Proving the ground-state spin of an octahedral d⁶ complex as the hopping varies

The cluster has seven orbitals and 10 electrons, with model parameters in eV:
- ion A: orbitals xz, yz, xy, z² and x²−y² at ε = −12.2, with z² and x²−y² raised by 2; U = 4, J = 0.8
- ligand L: orbitals z² and x²−y² at ε = 0; no interaction
Each atom has Σ εᵢnᵢ + U Σ nᵢ↑nᵢ↓, plus Kanamori's (U − 5J/2)nᵢnⱼ − 2J Sᵢ·Sⱼ + J(c†ᵢ↑c†ᵢ↓cⱼ↓cⱼ↑ + h.c.) for each pair of its orbitals. The hopping −t Σσ (c†ᵢσ cⱼσ + h.c.) has t = 1.36 for A(z²)–L(z²) and A(x²−y²)–L(x²−y²). Ligand orbitals are named after the d orbitals whose symmetry they share.

Let H(λ) be this Hamiltonian with every hopping multiplied by λ. E(S) is the finite model's lowest energy with 10 electrons and total spin S. Which spin is lowest at each point of 0.8 ≤ λ ≤ 1.6?

Lower bounds are rounded down, intervals where the spin is proved are rounded inwards, and those that contain a crossing outwards. Percentages come from the printed intervals.

Values on a grid prove nothing in between, but each E is a minimum of functions linear in λ, and so is concave. It therefore lies above the chord through any two lower bounds, between their points, and below the straight line ⟨H(λ)⟩ of any one trial state, whose slope is that state's hopping energy per unit λ. The lower bounds below come from verified Cholesky factorizations (the numbers of multiplets are 196 for S = 0 and 35 for S = 2; 0.1 s in all), and the lines from the lowest state at each point, rounded upwards.

λ | E(0) ≥ | line above E(0) | E(2) ≥ | line above E(2) | other spins ≥
0.8 | −39.4106 | −36.7784 − 3.29λ | −40.0506 | −39.1906 − 1.0749λ | −39.0400
1.079 | −40.3912 | −36.3854 − 3.7123λ | −40.3912 | −38.9266 − 1.3573λ | −39.7487
1.1 | −40.4694 | −36.3572 − 3.7383λ | −40.4199 | −38.9058 − 1.3763λ | −39.8054
1.6 | −42.4661 | −35.7338 − 4.2075λ | −41.2077 | −38.4068 − 1.7504λ | −41.2612

The lines above E(0) from λ = 1.1 and 1.6 meet at λ ≈ 1.328645, at a height of −41.3241. The nearest rival chord, under E(2), is at −40.7802 there and clears both ends too, so S = 0 on that whole interval. Between λ = 0.8 and 1.079, the chord under E(0) minus the line −39.1906 − 1.0749λ above E(2) goes from 0.63992 to −0.0407829, which gives S = 2 from 0.8 up to 1.062. The points were chosen one at a time, each near the middle of a long stretch that was still open. Using every interval's chords and the lines from its two ends, they decide this much:

point added | proved | share of the range left open
0.8 and 1.6 | S = 2 on (0.8, 1.033); S = 0 on (1.145, 1.6) | 14%
1.1 | S = 2 on (0.8, 1.0769); S = 0 on (1.0803, 1.6) | 0.43%
1.079 | S = 2 on (0.8, 1.07896); S = 0 on (1.0791, 1.6) | 0.018%

The quintet and the singlet cross somewhere in 1.07896 ≤ λ ≤ 1.07910. At λ = 1.079 their lines' slopes are −1.3573 and −3.7123, so raising λ favours the singlet.